Handy–Bessis bounds for a superconducting island with Josephson energy −20 cos φ + 4 cos 2φ + 4 sin 2φ

A superconducting island has H = 4n² + V in units of its charging energy e²/2C, with V = −20 cos φ + 4 cos 2φ + 4 sin 2φ. The phase φ has period 2π, and n = −i d/dφ counts Cooper pairs, with no cut-off. V has a local minimum of −18.8 at φ ≈ −0.563; a local maximum of 24.8 at φ ≈ −2.93. Bound the lowest level, E₀.

Bounds, including derived ones, are rounded outwards (lower ones down, upper ones up). Widths come from the printed numbers.

The lowest state has no node, so cₜ = ∫ψ cos tφ dφ and sₜ = ∫ψ sin tφ dφ are the moments of a positive measure. For a test function h, (H − E)h = R with
  R = −4h″ + (−20 cos φ + 4 cos 2φ + 4 sin 2φ − E)h.
At E = E₀, ∫Rψ dφ = 0. Taking h = cos tφ and sin tφ gives
  2cₜ₊₂ − 10cₜ₊₁ + [4t² − E]cₜ − 10cₜ₋₁ + 2cₜ₋₂ + 2sₜ₊₂ − 2sₜ₋₂ = 0
  −2cₜ₊₂ + 2cₜ₋₂ + 2sₜ₊₂ − 10sₜ₊₁ + [4t² − E]sₜ − 10sₜ₋₁ + 2sₜ₋₂ = 0
With c₀ = 1, in terms of E, c₁, s₁ and c₂,
  s₂ = 0.25E + 5c₁ − c₂
  s₃ = 2.5 + 0.625E + 10.5c₁ + 0.25Ec₁ − s₁ + 0.25Es₁
  c₃ = 2.5 − 0.625E − 13.5c₁ + 0.25Ec₁ − 0.25Es₁ + 5c₂
  s₄ = (184 − 16E + E² − 400c₁ + 40Ec₁ + 200c₂)/16
  c₄ = (−34E − E² − 600c₁ − 20Ec₁ − 20Es₁ + 72c₂ + 8Ec₂)/16

Their Toeplitz matrix must be positive. Where that fails, some h has R > 0, which the integral above forbids at E₀. At E = −15,
  h = 58 + 40 cos φ − 10 sin φ + cos 2φ − 20 sin 2φ
  h″ = −40 cos φ + 10 sin φ − 4 cos 2φ + 80 sin 2φ
  R = 432 − 350 cos φ + 110 sin φ − 137 cos 2φ − 288 sin 2φ + 90 cos 3φ + 260 sin 3φ + 42 cos 4φ − 38 sin 4φ
R is positive, with minimum 2.9 at φ ≈ −0.454. As h > 0 too, the local energy E + R/h exceeds E, and E₀ > −15 (Barta).
At E = −12.94,
  h = 43.6 + 51 cos φ − 13 sin φ + 12 cos 2φ − 13 sin 2φ − 4 sin 3φ − cos 4φ − 0.5 sin 4φ
  h″ = −51 cos φ + 13 sin φ − 48 cos 2φ + 52 sin 2φ + 36 sin 3φ + 16 cos 4φ + 8 sin 4φ
  R = 52.184 − 60.06 cos φ + 29.78 sin φ + 8.68 cos 2φ − 30.82 sin 2φ + 18 cos 3φ + 15.24 sin 3φ − 26.94 cos 4φ − 0.47 sin 4φ + 18 cos 5φ − 3 sin 5φ − cos 6φ − 3 sin 6φ
R is positive, with minimum 1.1 at φ ≈ −0.607. Also h > 0, so E₀ > −12.94.
At E = −9,
  h = −2 − 6 cos φ − cos 2φ + sin 2φ
  h″ = 6 cos φ + 4 cos 2φ − 4 sin 2φ
  R = 42 − 40 cos φ − 22 sin φ + 27 cos 2φ + 17 sin 2φ − 2 cos 3φ − 22 sin 3φ − 4 cos 4φ
R is positive, with minimum 4.1 at φ ≈ 0.624. Here h changes sign at φ ≈ −1.70 and 1.86. Kept only where h < 0, so that hR < 0, the test function is a trial state of energy below E, so E₀ < −9.
At E = −12.6,
  h = −37.3 − 51 cos φ + 15 sin φ − 12 cos 2φ + 12 sin 2φ + 4 sin 3φ + cos 4φ + 0.5 sin 4φ
  h″ = 51 cos φ − 15 sin φ + 48 cos 2φ − 48 sin 2φ − 36 sin 3φ − 16 cos 4φ − 8 sin 4φ
  R = 40.02 − 44.6 cos φ + 5 sin φ + 20.6 cos 2φ + 3 sin 2φ − 22 cos 3φ − 2.6 sin 3φ + 28.6 cos 4φ − 1.7 sin 4φ − 18 cos 5φ + 3 sin 5φ + cos 6φ + 3 sin 6φ
R is positive, with minimum 1.1 at φ ≈ −1.09. Here h changes sign at φ ≈ −2.65 and 2.46, so E₀ < −12.6.
The table has the best bounds found as more moments are used, each with an exactly checked h. Diagonalization guides the search for E. The interval's width is relative to the first excitation energy, E₁ − E₀ ≈ 9.74.

moments up to | matrix size | E₀ | width | seconds
harmonic 2 | 3 | [−18.9, 25.0] | 4.5 | 0.02
harmonic 4 | 5 | [−14.4, −10.3] | 0.42 | 0.03
harmonic 6 | 7 | [−12.89, −12.66] | 0.024 | 0.05
harmonic 8 | 9 | [−12.7770, −12.7711] | 6.1×10⁻⁴ | 0.06
harmonic 10 | 11 | [−12.774123, −12.774037] | 8.8×10⁻⁶ | 0.08
harmonic 12 | 13 | [−12.77408090, −12.77408012] | 8.0×10⁻⁸ | 0.1

E₀ is concave in the coefficient of sin 2φ in V, with slope ⟨sin 2φ⟩. The same method gives E₀ ≥ −12.6567638 at 3.6 and E₀ ≥ −12.9013277 at 4.4. The chords to E₀ ≤ −12.77408012 at 4 put ⟨sin 2φ⟩ in [−0.319, −0.293], and diagonalization gives −0.306.

Let E* be the lowest level for V = −10 cos φ + 4 cos 2φ + 4 sin 2φ. With test functions h,
  R = −4h″ + (−10 cos φ + 4 cos 2φ + 4 sin 2φ − E)h
  2cₜ₊₂ − 5cₜ₊₁ + [4t² − E]cₜ − 5cₜ₋₁ + 2cₜ₋₂ + 2sₜ₊₂ − 2sₜ₋₂ = 0
  −2cₜ₊₂ + 2cₜ₋₂ + 2sₜ₊₂ − 5sₜ₊₁ + [4t² − E]sₜ − 5sₜ₋₁ + 2sₜ₋₂ = 0
  s₂ = 0.25E + 2.5c₁ − c₂
  s₃ = (20 + 5E + 18c₁ + 4Ec₁ − 16s₁ + 4Es₁)/16
  c₃ = (20 − 5E − 66c₁ + 4Ec₁ − 4Es₁ + 40c₂)/16
At E = −8,
  h = 400 + 200 cos φ − cos 2φ − 100 sin 2φ
  h″ = −200 cos φ + 4 cos 2φ + 400 sin 2φ
  R = 1998 − 1195 cos φ + 900 sin φ + 576 cos 2φ − 800 sin 2φ + 405 cos 3φ + 900 sin 3φ + 198 cos 4φ − 202 sin 4φ
R is positive, with minimum 170 at φ ≈ −0.856. Also h > 0, so E* > −8.
At E = −2,
  h = −30 − 100 cos φ + 20 sin φ − cos 2φ + 20 sin 2φ
  h″ = 100 cos φ − 20 sin φ + 4 cos 2φ − 80 sin 2φ
  R = 478 − 455 cos φ − 220 sin φ + 362 cos 2φ + 140 sin 2φ − 235 cos 3φ − 260 sin 3φ − 42 cos 4φ + 38 sin 4φ
R is positive, with minimum 14 at φ ≈ 1.97. Here h changes sign at φ ≈ −1.93 and 1.72, so E* < −2.
Moments up to harmonic 12 put E* in [−5.50156980, −5.50156888], and E* − E₀ in [7.27251032, 7.27251202].